Closed walks for free fermions on an infinite decorated chain of five sites per cell

Each site has one fermion mode, and the number of particles is free. H is the sum of h over all shifts of the site numbers by multiples of 5. Enclose the ground-state energy per cell, e₀, for
  (a) h = (−c₁†c₃ − c₂†c₃ − c₂†c₄ − c₂†c₈ − c₃†c₅ − c₄†c₇ − c₄†c₉ + h.c.) + 2c₁†c₁ + c₃†c₃ + c₄†c₄ + 2c₅†c₅
  (b) h = (−2c₁†c₃ − 2c₂†c₃ + c₂†c₄ + c₂†c₈ − 2c₃†c₅ + c₄†c₇ − c₄†c₉ + h.c.)
  (c) h = (−2c₁†c₃ − c₂†c₃ − c₂†c₄ − c₂†c₈ − 2c₃†c₅ − c₄†c₇ − 2c₄†c₉ + h.c.)

Bounds, including intermediate ones, are rounded outwards (lower ones down, upper ones up). Percentages come from the rounded numbers as printed.

(a) Let T be the one-particle matrix, with traces per cell. Filling its negative levels gives e₀ = (tr T − S)/2, with S = tr |T|. S is bounded through the traces of powers of T, which are sums over closed walks. Here tr T = 6. Applied to each site's unit vector, T, T² and T³ give the nonzero amplitudes (with × marking repeats)
  site 1 (and 5, in another order): {−1, 2}, {−3, 1 ×3, 5}, {−11, −2, −1 ×4, 3 ×2, 5, 13}
  site 2: {−1 ×4}, {−1 ×2, 1 ×6, 2 ×2, 4}, {−9 ×2, −7 ×2, −2 ×2, −1 ×6, 2, 3 ×4}
  site 3: {−1 ×4, 1}, {−3 ×2, −1 ×2, 1 ×4, 2, 5}, {−11 ×2, −9 ×2, −2 ×2, −1 ×6, 2 ×3, 13}
  site 4: {−1 ×4, 1}, {−1 ×2, 1 ×6, 2, 5}, {−8 ×2, −7 ×2, −2 ×2, −1 ×12, 1 ×2, 2, 7}
Their squared norms add up to tr T² = 2·5 + 4 + 5 + 5 = 24, tr T⁴ = 2·37 + 32 + 53 + 37 = 196 and tr T⁶ = 2·341 + 314 + 599 + 301 = 1896. By Hölder's inequality, √((tr T²)³/tr T⁴) ≤ S ≤ √(n tr T²) for n sites. That is √(24³/196) ≤ S ≤ √(5·24), or 8.3982 ≤ S ≤ 10.9545.

By the rows' sums of absolute values, every level has a size x between 0 and 5. Sum over the levels a polynomial that is nonnegative there, and whose only odd power is x:
  (x − 2)²(5 − x)(x + 9) = −x⁴ + 57x² − 196x + 180, so S ≤ (−196 + 57·24 + 180·5)/196 = 74/7 ≤ 10.5715
  (x² − 5x + 5)²(x² + 10x + 30) = x⁶ − 35x⁴ + 575x² − 1250x + 750, so S ≤ (1896 − 35·196 + 575·24 + 750·5)/1250 = 10.0688
  x(x − 3)²(5 − x)(11x² + 121x + 384) = −11x⁶ + 518x⁴ − 9531x² + 17280x, so S ≥ (11·1896 − 518·196 + 9531·24)/17280 ≥ 8.5689
Finally, e₀ = (6 − S)/2.

Hence −2.0344 ≤ e₀ ≤ −1.2844, a gap of 18% of the upper bound's depth below the spectrum's mean (at 3). A grid of wavevectors gives −1.746 (uncertified).

(b) Here tr T = 0. Applied to each site's unit vector, T, T² and T³ give the nonzero amplitudes
  site 1 (and 5): {−2}, {−2, 4 ×3}, {−26, −2, 2, 4 ×3}
  site 2: {−2, 1 ×3}, {−2 ×2, −1 ×6, 4 ×2, 7}, {−31, −2 ×3, −1 ×3, 1 ×2, 2, 8 ×2, 17}
  site 3: {−2 ×3, 1}, {−2 ×3, −1, 1, 13}, {−31, −26 ×2, −1 ×2, 1 ×3, 2 ×2, 4 ×4, 17}
  site 4: {−1 ×2, 1 ×2}, {−2, −1 ×5, 1 ×5, 4}, {−7 ×2, −4, −2 ×4, −1 ×3, 1 ×5, 2 ×3, 4 ×2, 8 ×2}
So tr T² = 2·4 + 7 + 13 + 4 = 32, tr T⁴ = 2·52 + 95 + 183 + 30 = 412 and tr T⁶ = 2·732 + 1399 + 2679 + 310 = 5852. By Hölder's inequality, √(32³/412) ≤ S ≤ √(5·32), or 8.9181 ≤ S ≤ 12.6492.

Now x ≤ 7:
  (2x − 5)²(7 − x)(x + 12) = −4x⁴ + 411x² − 1805x + 2100, so S ≤ (−4·412 + 411·32 + 2100·5)/1805 ≤ 12.1906
  (x² − 5x + 4)²(x² + 10x + 29) = x⁶ − 38x⁴ + 573x² − 1000x + 464, so S ≤ (5852 − 38·412 + 573·32 + 464·5)/1000 = 10.852
Finally, e₀ = −S/2.

Hence −5.426 ≤ e₀ ≤ −4.4590, a gap of 22% of the upper bound's depth below the spectrum's mean (at 0). A grid of wavevectors gives −4.972.

(c) Here tr T = 0. Applied to each site's unit vector, T, T² and T³ give the nonzero amplitudes
  site 1 (and 5): {−2}, {2 ×2, 4 ×2}, {−20, −4, −2 ×4}
  site 2: {−1 ×4}, {2 ×10, 4}, {−14 ×4, −6 ×2, −4 ×5, −2 ×4}
  site 3: {−2 ×2, −1 ×2}, {1 ×4, 2, 10}, {−20 ×2, −14 ×2, −4 ×3, −2 ×8}
  site 4: {−2 ×2, −1 ×2}, {1 ×4, 2 ×5, 4 ×2, 10}, {−32 ×2, −14 ×2, −8 ×3, −6 ×2, −4 ×9, −2 ×6}
So tr T² = 2·4 + 4 + 10 + 10 = 32, tr T⁴ = 2·40 + 56 + 108 + 156 = 400 and tr T⁶ = 2·432 + 952 + 1272 + 2872 = 5960. By Hölder's inequality, √(32³/400) ≤ S ≤ √(5·32), or 9.0509 ≤ S ≤ 12.6492.

Now x ≤ 6:
  (x − 2)²(6 − x)(x + 10) = −x⁴ + 72x² − 256x + 240, so S ≤ (−400 + 72·32 + 240·5)/256 = 97/8 = 12.125
  (x² − 5x + 5)²(x² + 10x + 30) = x⁶ − 35x⁴ + 575x² − 1250x + 750, so S ≤ (5960 − 35·400 + 575·32 + 750·5)/1250 = 11.288
Finally, e₀ = −S/2.

Hence −5.644 ≤ e₀ ≤ −4.5254, a gap of 25% of the upper bound's depth below the spectrum's mean (at 0). A grid of wavevectors gives −5.011.